Where Temple's bound loses for ¹A₁, ³A₁ and ³E in HeH₄⁴⁺ (trigonal bipyramid, R = 2 bohr)

Two electrons move in the continuum around fixed nuclei: He and H(1) are the poles of a trigonal bipyramid with every edge R, and H(2), H(3) and H(4) go round its equator, where R = 2. In atomic units Ĥ = h₁ + h₂ + 1/r₁₂, with h = −∇²/2 − 2/r_He − 1/r_H(1) − 1/r_H(2) − 1/r_H(3) − 1/r_H(4). Energies omit the nuclear repulsion, 6·1/2 + 3·2/2 + 2/3.266 ≈ 6.612. The point group is C3v, with He at (0, 0, 1.36), H(1) at (0, 0, −1.91) and H(2) at (1.15, 0, −0.27) and the others placed by symmetry. In each of the sectors ¹A₁ (totally symmetric), ³A₁ and ³E (transforming like x), the levels are E₀ ≤ E₁ ≤ …, with each multiplet counted once. How is a trial function's residual spread over kinetic energy, and what does weighting it gain?

Bounds are rounded outwards (lower ones and ρ down, upper ones up), and gaps and percentages come from the printed numbers. Gaps, w and w·m are rounded up, and shares of ‖r‖² down.

Certified lower bounds on the levels of h include −3.910 (1a₁), −3.131 (2a₁), −2.548 (1e), −2.247 (3a₁), −1.798 (4a₁) and −1.754 (2e). Their sums bound the levels of Ĥ, as the repulsion is positive. Bazley's projection, 1/r₁₂ ≥ (Q r₁₂ Q)⁻¹ with Q spanned by the pairs of 33 orbitals, restores part of it:

sector | some low configurations without repulsion | Bazley's E₀ ≥ | Bazley's E₁ ≥
¹A₁ | (1a₁)² −7.820, 1a₁ 2a₁ −7.041, (2a₁)² −6.262 | −6.962 | −6.312
³A₁ | 1a₁ 2a₁ −7.041, 1a₁ 3a₁ −6.157, 1a₁ 4a₁ −5.708 | −6.561 | −5.748
³E | 1a₁ 1e −6.458, 2a₁ 1e −5.679, 1a₁ 2e −5.664 | −5.973 | −5.230

For a normalized ψ of K symmetrized correlated Gaussians, λ = ⟨Ĥ⟩ is an upper bound and r = (Ĥ − λ)ψ is the residual. If λ < ρ ≤ E₁, then (Ĥ − E₀)(Ĥ − ρ) ≥ 0, which gives Temple's E₀ ≥ λ − ‖r‖²/(ρ − λ). Even with half its kinetic energy, h is certified to stay above −6.8. So with T the electrons' kinetic energy and any s > 0, Ĥ + c ≥ (T + s)/2 for c = 13.6 + s/2. Dividing the product by Ĥ + c discounts the residual's short wavelengths, and gives the weighted bound E₀ ≥ λ − μ(ρ + c)/(ρ − λ) for a certified μ ≥ 2⟨r|(T + s)⁻¹|r⟩. Both norms are rounded up far enough to cover the rounding of λ.

Both norms come from m(t) = ⟨r|exp(−tT)|r⟩, in which kinetic energies above about 1/t are damped: ‖r‖² = m(0), and μ must be at least 2∫exp(−st)m(t)dt over t > 0. That integrand is convex, so trapezoids overestimate it, and any μ ≥ Σ w·m will do. The weight w is exp(−st) times the lengths of the intervals beside t, with 2/s for the unbounded one. Each sector's first table has m for several bases, and that sum for the largest, all rounded up. Its second compares some smaller bases' gaps with their error, estimated by the height δ of their λ above the best one.

¹A₁ has ρ = −6.312, s = 2 and c = 14.6:

t | m, K = 8 | m, K = 32 | m, K = 128 | w | w·m
0 | 2.64 | 0.742 | 0.165 | 2.00×10⁻⁵ | 3.30×10⁻⁶
2×10⁻⁵ | not computed | not computed | 0.0165 | 0.000100 | 1.65×10⁻⁶
0.0001 | not computed | 0.193 | 0.00605 | 0.000480 | 2.91×10⁻⁶
0.0005 | not computed | 0.0876 | 0.00175 | 0.00190 | 3.33×10⁻⁶
0.002 | 0.576 | 0.0380 | 0.000602 | 0.00947 | 5.71×10⁻⁶
0.01 | 0.240 | 0.0119 | 0.000175 | 0.0471 | 8.25×10⁻⁶
0.05 | 0.0698 | 0.00280 | 3.87×10⁻⁵ | 0.172 | 6.66×10⁻⁶
0.2 | 0.0160 | 0.000555 | 6.36×10⁻⁶ | 0.637 | 4.06×10⁻⁶
1 | 0.00128 | 3.97×10⁻⁵ | 4.65×10⁻⁷ | 0.244 | 1.14×10⁻⁷

The sum is at most 3.60×10⁻⁵. With μ = 3.60×10⁻⁵ and λ = −6.922872 the gap is 3.60×10⁻⁵·8.288/0.610872 ≤ 0.000489, against Temple's 0.165/0.610872 ≤ 0.271. So E₀ ∈ [−6.923361, −6.922872].

K | λ | δ | ‖r‖² | μ | Temple gap/δ | weighted gap/δ
1 | −6.524 | 0.399 | 5.50 | 0.619 | 65 | 61
2 | −6.777 | 0.146 | 5.30 | 0.248 | 78 | 30
4 | −6.861 | 0.0619 | 3.91 | 0.104 | 115 | 25
8 | −6.899 | 0.0239 | 2.64 | 0.0448 | 188 | 26

³A₁ has ρ = −5.748, s = 2 and c = 14.6:

t | m, K = 8 | m, K = 32 | m, K = 128 | w | w·m
0 | 2.37 | 0.751 | 0.140 | 2.00×10⁻⁵ | 2.80×10⁻⁶
2×10⁻⁵ | not computed | not computed | 0.0121 | 0.000100 | 1.21×10⁻⁶
0.0001 | not computed | 0.178 | 0.00365 | 0.000480 | 1.76×10⁻⁶
0.0005 | not computed | 0.0701 | 0.00112 | 0.00190 | 2.13×10⁻⁶
0.002 | 0.416 | 0.0269 | 0.000442 | 0.00947 | 4.19×10⁻⁶
0.01 | 0.175 | 0.00757 | 0.000130 | 0.0471 | 6.13×10⁻⁶
0.05 | 0.0496 | 0.00206 | 3.17×10⁻⁵ | 0.172 | 5.46×10⁻⁶
0.2 | 0.0122 | 0.000431 | 4.89×10⁻⁶ | 0.637 | 3.12×10⁻⁶
1 | 0.00108 | 3.21×10⁻⁵ | 2.30×10⁻⁷ | 0.244 | 5.62×10⁻⁸

The sum is at most 2.69×10⁻⁵. With μ = 2.69×10⁻⁵ and λ = −6.552243 the gap is 2.69×10⁻⁵·8.852/0.804243 ≤ 0.000297, against Temple's 0.140/0.804243 ≤ 0.175. So E₀ ∈ [−6.552540, −6.552243].

K | λ | δ | ‖r‖² | μ | Temple gap/δ | weighted gap/δ
1 | −6.181 | 0.371 | 5.48 | 0.580 | 34 | 32
2 | −6.423 | 0.129 | 5.29 | 0.216 | 61 | 22
4 | −6.506 | 0.0462 | 3.75 | 0.0772 | 107 | 20
8 | −6.535 | 0.0172 | 2.37 | 0.0336 | 175 | 22
16 | −6.5484 | 0.00384 | 1.49 | 0.00860 | 485 | 25

³E has ρ = −5.23, s = 5 and c = 16.1:

t | m, K = 8 | m, K = 32 | m, K = 128 | w | w·m
0 | 2.08 | 0.749 | 0.132 | 2.00×10⁻⁵ | 2.64×10⁻⁶
2×10⁻⁵ | not computed | not computed | 0.0149 | 0.000100 | 1.49×10⁻⁶
0.0001 | not computed | 0.222 | 0.00614 | 0.000480 | 2.95×10⁻⁶
0.0005 | 0.885 | 0.0666 | 0.00247 | 0.00190 | 4.70×10⁻⁶
0.002 | 0.401 | 0.0269 | 0.00104 | 0.00941 | 9.79×10⁻⁶
0.01 | 0.144 | 0.00980 | 0.000375 | 0.0457 | 1.72×10⁻⁵
0.05 | 0.0453 | 0.00278 | 0.000116 | 0.148 | 1.72×10⁻⁵
0.2 | 0.0112 | 0.000563 | 2.37×10⁻⁵ | 0.203 | 4.82×10⁻⁶

The sum is at most 6.08×10⁻⁵. With μ = 6.08×10⁻⁵ and λ = −5.958938 the gap is 6.08×10⁻⁵·10.87/0.728938 ≤ 0.000907, against Temple's 0.132/0.728938 ≤ 0.182. So E₀ ∈ [−5.959845, −5.958938].

K | λ | δ | ‖r‖² | μ | Temple gap/δ | weighted gap/δ
1 | −5.554 | 0.405 | 3.88 | 0.376 | 30 | 31
2 | −5.809 | 0.150 | 4.46 | 0.184 | 51 | 23
4 | −5.908 | 0.0509 | 3.37 | 0.0667 | 98 | 21
8 | −5.944 | 0.0149 | 2.08 | 0.0221 | 196 | 23

At most 2.72 m(t) of ‖r‖² can lie at kinetic energies T < 1/t, so the rest lies higher. That share is shown for the largest basis, using a lower bound on its ‖r‖². The table also gives the factors by which the error and the two norms fall as K grows, and the enclosure's width relative to the ionization energy (the ion's ground energy, from a separate trial function, less this level's upper bound: −3.908 + 6.922 = 3.014 for ¹A₁, −3.908 + 6.552 = 2.644 for ³A₁, −3.908 + 5.958 = 2.050 for ³E).

sector | share of ‖r‖² | K | δ falls by | μ by | ‖r‖² by | width | seconds for the largest basis
¹A₁ | 1 − 2.72·0.0165/0.164 ≥ 72% at T > 50000 | 2 → 8 | 6.1 | 5.5 | 2.0 | 0.016% | 54
³A₁ | 1 − 2.72·0.0121/0.139 ≥ 76% at T > 50000 | 4 → 16 | 12 | 9.0 | 2.5 | 0.011% | 55
³E | 1 − 2.72·0.00614/0.131 ≥ 87% at T > 10000 | 2 → 8 | 10 | 8.3 | 2.1 | 0.044% | 61